Bounds on the magnetization of the Kondo lattice model on a chain with triangles, four-rings and three sites per cell at n = 1

Spin-½ electrons move on an infinite one-dimensional lattice with sites A, B and C in each cell. Each site i also has a localized spin ½, labelled i′. Each cell's bonds, with the far end's cell offset in brackets, are of five types:
  α: A–B
  β: B–C
  γ: A–B(1)
  δ: B–B(1)
  ζ: C–A(1)
Coordination numbers are 3 for A, 5 for B, and 2 for C.

  H = −Σ_bonds t T_ij + Σ_sites J_K S_i·S_i′,

with T_ij = Σ_σ (c†_iσ c_jσ + h.c.), n_i = n_i↑ + n_i↓ and S_i the spin at i. Here t = 1 and J_K = −8. There is n = 1 electron per site. Let m be twice the total Sᶻ per site, and e(m) the lowest energy per site at that m. How large can m be in a ground state, with and without a field term −b m?

Bounds are rounded outwards (lower ones down, upper ones up), and the lines' intercepts down; a tiny safety margin can shift even round values. Percentages come from the printed numbers, and the percentage of saturation is rounded up.

Lower bounds come from Anderson's argument. In a symmetry-averaged state equivalent terms have equal means, so one cell of H − μ Σ n_i − 2bSᶻ has the same mean as any cluster operator h with the same total coefficient for each type of term. That mean is at least the lowest level of h over all particle numbers, or the sum of these if several clusters share h. The coefficients are optimized on the sites A0 B0 B1 (I) and B0 C0 A1 (II), and then on A0 B0 C0 B1 and B0 C0 A1 B1, there with T_ij and S_i·S_j allowed on further pairs, in 5 s a point. Sites are named by position, so B1 is site B of cell 1. Upper bounds are from matrix-product states of bond dimension up to 56. The gap between the two is given relative to the energy 0.602 that the lowest trial state gains over uncorrelated sites, filled at random so as to minimize just the on-site terms. These have energy −2.000.

At m = 1/3, with sites numbered from 1 as listed, the coefficients on three sites, at μ = 0.38 and b = 0.05, round to
  h on I = −T_12 − T_13 − T_23 − 5.95 S_1·S_1′ − 3.71 S_2·S_2′ − 3.7 S_3·S_3′ − 0.03 n_1 − 0.11 n_2 − 0.11 n_3 + 0.02 Sᶻ_1 − 0.1 Sᶻ_1′ − 0.06 Sᶻ_2 − 0.06 Sᶻ_3 − 0.05 Sᶻ_2′ − 0.04 Sᶻ_3′.
  h on II = −T_12 − T_23 − 2.05 S_3·S_3′ − 0.59 S_1·S_1′ − 8 S_2·S_2′ − 0.35 n_3 − 0.16 n_1 − 0.38 n_2 − 0.12 Sᶻ_3 + 0.02 Sᶻ_1 − 0.01 Sᶻ_1′ − 0.1 Sᶻ_2 − 0.1 Sᶻ_2′.
With 0, 1, 2, … electrons the lowest levels are about −0.10, −3.32, −5.287, −5.293, −4.71, −2.87, −0.60 on I; −0.06, −3.27, −4.65, −5.117, −5.101, −4.34, −1.84 on II. The proved minima give e ≥ [−5.2931 − 5.1167 + 0.38 × 3 + 0.05]/3 ≥ −3.074. A separate certificate, not shown, has less rounded coefficients, and its own minima over all particle numbers give −3.072.

At m = 5/3, the coefficients on three sites, at μ = −0.5 and b = 1.59, round to
  h on I = −T_12 − T_13 − T_23 − 7.27 S_1·S_1′ − 4 S_2·S_2′ − 4 S_3·S_3′ + 1.01 n_1 + 0.26 n_2 + 0.26 n_3 − 1.02 Sᶻ_1 − 2.86 Sᶻ_1′ − 1.18 Sᶻ_2 − 1.18 Sᶻ_3 − 1.59 Sᶻ_2′ − 1.59 Sᶻ_3′.
  h on II = −T_12 − T_23 − 0.73 S_3·S_3′ − 8 S_2·S_2′ − 0.51 n_3 − 0.02 n_1 + 0.5 n_2 − 2.16 Sᶻ_3 − 0.32 Sᶻ_3′ − 0.82 Sᶻ_1 − 3.18 Sᶻ_2 − 3.18 Sᶻ_2′.
The levels are about −3.02, −6.35, −6.992, −6.998, −6.79, −3.94, 0.04 on I; −1.75, −5.61, −7.014, −7.043, −7.022, −6.40, −1.81 on II. The proved minima give e ≥ [−6.9976 − 7.0426 − 0.5 × 3 + 1.59 × 5]/3 ≥ −2.531. A separate certificate with less rounded coefficients gives −2.530.

The table's other lower bounds, including all those on 4 sites, come from separate certificates that are not shown. Unless stated otherwise, what follows uses the better lower bound in each row. Full polarization is m = 2. Each certificate holds at every m, as a line of slope b below e(m).
m | lower bound, 3 sites | lower bound, 4 sites | upper bound | gap | the better bound's line
0 | −3.081 | −2.947 | −2.602 | 57% | −2.947
1/3 | −3.072 | −2.941 | −2.599 | 57% | −2.958 + 0.049m
2/3 | −3.052 | −2.911 | −2.568 | 57% | −2.994 + 0.124m
1 | −3.007 | −2.863 | −2.532 | 55% | −3.036 + 0.173m
4/3 | −2.925 | −2.777 | −2.482 | 49% | −3.276 + 0.374m
5/3 | −2.530 | −2.512 | −2.358 | 26% | −5.071 + 1.535m
The fully polarized state is a single product state, with e(2) = −2 exactly.

Without a field, no line may lie above a trial energy at the ground state's m. Here the state with m = 0 reaches −2.602, so m ≤ (−2.602 + 5.071)/1.535 ≤ 1.61. That is 81% of saturation at most. By convexity and spin reversal e(0) is the minimum, so full polarization costs at least −2.000 + 2.602 = 0.602 and at most −2.000 + 2.947 = 0.947 per site. To beat the state with m = 5/3, saturation needs b ≥ (−2.000 + 2.358)/(1/3) ≥ 1.074.

In a field, m minimizes e − bm. A line a + sm and a trial value Φ of e − bm then require a + (s − b)m ≤ Φ.
  At b = 0.3 the state with m = 4/3 reaches −2.882, so m ≤ (−2.882 + 5.071)/(1.535 − 0.3) ≤ 1.78.
  At b = 0.6 the state with m = 5/3 reaches −3.358, so m ≥ (−3.358 + 2.994)/(0.124 − 0.6) ≥ 0.76 and m ≤ (−3.358 + 5.071)/(1.535 − 0.6) ≤ 1.84.
  At b = 0.9 the state with m = 5/3 reaches −3.858, so m ≥ (−3.858 + 3.036)/(0.173 − 0.9) ≥ 1.13 and m ≤ (−3.858 + 5.071)/(1.535 − 0.9) ≤ 1.92.
  At b = 1.2 the state with m = 2 reaches −4.400, so m ≥ (−4.400 + 3.276)/(0.374 − 1.2) ≥ 1.36.

Convexity also brackets the field that holds a given m between chords (lower limits under 0.01 are left out):
  m = 1/3: b ≤ (−2.358 + 2.941)/(4/3) ≤ 0.44
  m = 2/3: b ≤ (−2.358 + 2.911) ≤ 0.56
  m = 1: b ≤ (−2.358 + 2.863)/(2/3) ≤ 0.76
  m = 4/3: b ≤ (−2.000 + 2.777)/(2/3) ≤ 1.17
  m = 5/3: b ≥ (−2.512 + 2.599)/(4/3) ≥ 0.06 and b ≤ (−2.000 + 2.512)/(1/3) ≤ 1.54